The ground-state spin of Mn₆ as a doubly bridged pair of triangles

All 6 sites are Mn²⁺ (s = 5/2). H = Σ J Sᵢ·Sⱼ over 8 bonds (model values, cm⁻¹):
J = 3 on 1–2, 1–3, 2–3, 4–5, 4–6, 5–6
J = 2 on 2–5, 3–4
Without diagonalizing, which total spin from 0 to 15 has the least energy E(S)? M is the total Sᶻ.

Bounds are rounded outwards (lower ones down, upper ones up). Differences and the percentage come from the printed bounds.

Lieb–Mattis fails on the loop 1–2–3–1, with its 3 antiferromagnetic bonds. A best collinear state turns 2, 4 down and frustrates 1–3, 5–6, for an energy −137.5 + 2×37.5 = −62.5 and |M| = 5. Others tie with it at |M| = 0.

S(A) sums the spins on the sites A, and a ⊗ b → c gives the sizes of two spins and of their sum. In a coupled state Sᵢ acts as gᵢS(A) (projection theorem), with g = 1 at first. Joining A to B adds the energy K times the product S(A)·S(B), where K = Σ J gᵢgⱼ over the bonds between them:
  S₅ with S₆, 5/2 ⊗ 5/2 → 3: product (12 − 8.75 − 8.75)/2 = −2.75, K = 3, energy −8.25; g scales by 1/2 and 1/2.
  S₃ with S(5,6), 5/2 ⊗ 3 → 11/2: product (35.75 − 8.75 − 12)/2 = 7.5, K = 0, energy 0; g scales by (8.75 + 7.5)/35.75 = 5/11 and 6/11.
  S(3,5,6) with S₄, 11/2 ⊗ 5/2 → 3: product (12 − 35.75 − 8.75)/2 = −16.25, K = 2×(5/11) + 2×3×(3/11) = 28/11, energy −455/11; g scales by (35.75 − 16.25)/12 = 13/8 and −5/8.
  S₁ with S(3,4,5,6), 5/2 ⊗ 3 → 5/2: product (8.75 − 8.75 − 12)/2 = −6, K = 3×(65/88) = 195/88, energy −585/44; g scales by (8.75 − 6)/8.75 = 11/35 and 24/35.
  S(1,3,4,5,6) with S₂, 5/2 ⊗ 5/2 → 0: product (0 − 8.75 − 8.75)/2 = −8.75, K = 3×(11/35) + 3×(39/77) + 2×(117/385) = 1182/385, energy −591/22.
So min E ≤ −8.25 − 455/11 − 585/44 − 591/22 = −1975/22, with S = 0. A matrix-product state certifies E(0) ≤ −99.371. Any sector with a lower bound above that is out.

Split H − 7.5M into solvable pieces, whose minima add up to a lower bound. M′ is a piece's own M:
  2 S₂·S₅ is least at 5/2 ⊗ 5/2 → 0: 2×(−8.75) = −17.5; likewise S₃·S₄
  1.5 S(1,2,3)² − 7.5M′ is least at spin 3/2: 1.5×3.75 − 7.5×(3/2) = −5.625; likewise S(4,5,6)²
The pieces' fields total 7.5 on every site. Subtract the squares' s(s+1) terms, 78.75. The sum is −2×17.5 − 2×5.625 − 78.75 = −125, so at M = S, E(S) ≥ −125 + 7.5S. That reaches −99.371 at S ≈ 3.42, and excludes S ≥ 4.

A moment bound minimizes ⟨H⟩ requiring only ⟨O†O⟩ ≥ 0 for spin polynomials O of a given degree (at degree 3, scalars and vectors on connected sites), and that S² acts as S(S+1) in the moments used. Optimality adds two facts about a sector's lowest state: ⟨[H, Sᵢ·Sⱼ×Sₖ]⟩ = 0, and ⟨[O, [H, O]]⟩ ≥ 0 for O = Σ c Sᵢ·Sⱼ. Certified bounds on E(S) (costs are for S = 0), with a dash where one wasn't run:
S | multiplets | degree 1 (6 moments, <0.1 s) ≥ | degree 2 (45, <0.1 s) ≥ | + optimality (45, <0.1 s) ≥ | + degree 3 (157, 0.4 s) ≥ | trial ≤
0 | 111 | −113.751 | −101.343 | −100.745 | −99.442 | −99.371
1 | 315 | −112.251 | −99.862 | −99.316 | −98.065 | −97.866
2 | 475 | −109.251 | −96.834 | – | – | –
3 | 575 | −104.751 | −92.243 | – | – | –
The spins not listed are already excluded.

Degree 1 removes none; degree 2 removes S = 2 and 3; optimality removes S = 1. E(0) is enclosed to 0.071 cm⁻¹ (0.071% of 99.371). So the ground state has S = 0. The lowest level of another spin lies between −98.065 + 99.371 = 1.306 and −97.866 + 99.442 = 1.576 cm⁻¹ higher.

Uncertified, symmetrized ⟨Sᵢ·Sⱼ⟩ at S = 0 in the last relaxation (trial state in brackets), for one bond of each symmetry class: −4.32 (−4.30) on 1–2, −3.36 (−3.36) on 2–3, −6.87 (−6.91) on 2–5.